Choosing moments to bound the energy of a ring of 6 sites in the extended Hubbard model

The six sites have one orbital each, and the six bonds are 1–2–3–4–5–6 and 1–6. The Hamiltonian is H = −t Σ hᵢⱼ + U Σ nᵢ↑nᵢ↓ + V Σ (nᵢ − 1)(nⱼ − 1), where hᵢⱼ = Σσ (c†ᵢσ cⱼσ + h.c.) hops along a bond. Here t = 1, U = 4 and V = 1 on the bonds, so energies are in units of t.

E₀ is the lowest energy of this finite lattice model with six electrons. Which of 11 families of constraints raise a lower bound on it most cheaply?

Bounds are rounded outwards (lower ones down, upper ones up, after a tiny safety margin that can shift even round values). Unless stated otherwise, gaps and percentages come from the printed numbers.

The one-electron levels are ±2 and ±1 (twice), so six free electrons close a shell below a gap of 2.000, at a total of −8.00. With the interaction, the best determinant found, which breaks spin symmetry with |n↑ − n↓| up to 0.60, gives E₀ ≤ −3.57266, and a Lanczos vector of spin 0 over 400 determinants gives E₀ ≤ −4.34779. Their difference, 0.77513, serves as the correlation energy.

A ground state makes the matrix ⟨A†B⟩ positive semidefinite for A, B in any list of operators, and has ⟨A†(Σnᵢ − 6)⟩ = 0, so the least ⟨H⟩ under these conditions is a lower bound. The first list has 1, cᵢσ, nᵢ, nᵢ↑nᵢ↓, cᵢ↑cᵢ↓, the spins Sᵢ and their adjoints. Averaging over spin rotations, particle–hole conjugation and the 12 permutations of the sites that preserve H leaves 15 unknown moments, and the bound is −8.00001, which up to rounding is no better than dropping the interaction. No state has the optimal moments found. They make site 1 empty, single and double with probabilities p₀ = 0.000, p₁ = 1.000 and p₂ = 0.000, for which Cauchy–Schwarz limits √(⟨h₁₂⟩² + ⟨h₁₆⟩²) to √(8p₁)(√p₀ + √p₂) = 0.00, yet they have √(1.333² + 1.333²) = 1.89.

At site 1 the equations of motion are
  [c₁↑, H] = −c₂↑ − c₆↑ + 4n₁↓c₁↑ + φc₁↑,
  [n₁↓c₁↑, H] = 4n₁↓c₁↑ + φn₁↓c₁↑ − (n₁↓c₂↑ − S⁻₁c₂↓ + c†₂↓c₁↑c₁↓) − (n₁↓c₆↑ − S⁻₁c₆↓ + c†₆↓c₁↑c₁↓),
where φ = (n₂ − 1) + (n₆ − 1) is the potential of the other sites.
They suggest some of these 11 candidates, each taken together with adjoints, spin-rotated images and i ↔ j:
- Hubbard operators: nᵢ↓cᵢ↑ on the 6 sites
- bond hops: c†ᵢσ cⱼσ′ on the 6 bonds
- bond pairs: cᵢσ cⱼσ′ on the 6 bonds
- spin-dressed electrons: Sᶻᵢcⱼ↑ + S⁻ᵢcⱼ↓ on the 6 bonds
- charge-dressed electrons: nᵢcⱼ↑ on the 6 bonds
- exchange operators: Sᵢ·Sⱼ on the 6 bonds
- distant charge dressings: nᵢcₖ↑ on the 6 pairs i, k two bonds apart
- distant hops: c†ᵢσ cₖσ′ on the 6 pairs i, k two bonds apart
- three-site operators: the spin-½ parts of c†cc, one factor per site, on the 6 connected triples
- four-site density matrices: ρ ⪰ 0 on the 6 connected sets of four
- stationarity conditions: ⟨[H, A†B]⟩ = 0, true of any eigenstate, for A and B of the form cᵢ↑ or nᵢ↓cᵢ↑

Each round tries every candidate left. The table gives the share of the remaining gap that it closes, and in brackets the moments that it adds. Of those that close at least 2% and a third of the round's largest share, the best per added moment is kept. A row ends when its family is kept. We stop after six rounds. Figures for sets whose bounds aren't printed use unrounded values.

candidate | round 1 | round 2 | round 3 | round 4 | round 5 | round 6
Hubbard operators | 66% (3)
bond hops | 87% (13) | 65% (13) | 0% (12) | 6% (11) | 7% (10) | 2% (1)
bond pairs | 36% (6) | 0% (6) | 0% (5) | 0% (4) | 0% (4) | 14% (0)
spin-dressed electrons | 0% (7) | 9% (8) | 39% (11)
charge-dressed electrons | 52% (7) | 73% (8)
exchange operators | 0% (5) | 0% (5) | 0% (5) | 0% (5) | 0% (5) | 0% (5)
distant charge dressings | 0% (7) | 46% (9) | 27% (10) | 31% (12)
distant hops | 0% (16) | 0% (15) | 0% (13) | 5% (11) | 10% (10) | 1% (2)
three-site operators | 0% (32) | 4% (36) | 39% (45) | 56% (51) | 64% (57)
four-site density matrices | 98% (247) | 95% (244) | 88% (237) | 90% (228) | 88% (222) | 81% (202)
stationarity conditions | 0% (2) | 0% (2) | 0% (2) | 0% (2) | 0% (2) | 4% (1)

round | added | moments | largest block | seconds for the kept set | E₀ ≥ | gap/correlation energy
1 | Hubbard operators | 18 | 4 | 0.03 | −5.59525 | 161%
2 | charge-dressed electrons | 26 | 7 | 0.04 | −4.68256 | 43%
3 | spin-dressed electrons | 37 | 10 | 0.05 | −4.55092 | 26%
4 | distant charge dressings | 49 | 13 | 0.04 | −4.48807 | 18%
5 | three-site operators | 106 | 22 | 0.1 | −4.39880 | 6.6%
6 | four-site density matrices | 308 | 22 | 0.6 | −4.35768 | 1.3%

The distant charge dressings work together with the Hubbard operators: they raise the bound by under 0.001 in round 1, but by 0.578 in round 2. Once the charge-dressed electrons are in, the gain from four-site density matrices falls from 1.183 to 0.294. Leaving one family out of the final set multiplies its gap by 3.5 (Hubbard operators), 2.1 (charge-dressed electrons), 2.1 (spin-dressed electrons), 1.53 (distant charge dressings), 1.66 (three-site operators) and 5.2 (four-site density matrices).

Here are some uncertified moments of the optima found, beside the symmetry-averaged trial state's. Spin correlations are left out where the energy needn't fix them yet.

moment | round 1 | round 2 | round 6 | trial state
⟨n₁↑n₁↓⟩ | 0.155 | 0.126 | 0.142 | 0.142
⟨h₁₂⟩ | 1.243 | 1.146 | 1.155 | 1.157
⟨S₁·S₂⟩ | – | – | −0.293 | −0.292

The mean occupations per one-electron orbital, each rounded on its own, are:

level | round 1 | round 2 | round 6 | trial state
−2.000 | 1.970 | 1.941 | 1.915 | 1.914
−1.000 | 1.894 | 1.778 | 1.818 | 1.822
1.000 | 0.106 | 0.222 | 0.182 | 0.178
2.000 | 0.030 | 0.059 | 0.085 | 0.086

With the multipliers checked in interval arithmetic, the families kept give −4.35768 ≤ E₀ ≤ −4.34779. For other values of V, here is the bracket with the first list and Hubbard operators, and the share of it that one more family closes.

V | 0 | 0.5 | 2 | 4
E₀ ≤ | −3.668 | −3.978 | −5.466 | −13.493
E₀ ≥ | −4.129 | −4.773 | −8.001 | −16.129
bond hops | 0% | 42% | 87% | 81%
bond pairs | 0% | 0% | 0% | 0%
spin-dressed electrons | 53% | 24% | 0% | 4%
charge-dressed electrons | 25% | 58% | 82% | 76%
exchange operators | 0% | 0% | 0% | 0%
distant charge dressings | 3% | 31% | 63% | 78%
distant hops | 0% | 0% | 0% | 0%
three-site operators | 19% | 11% | 0% | 19%
four-site density matrices | 93% | 94% | 95% | 99%
stationarity conditions | 0% | 0% | 0% | 0%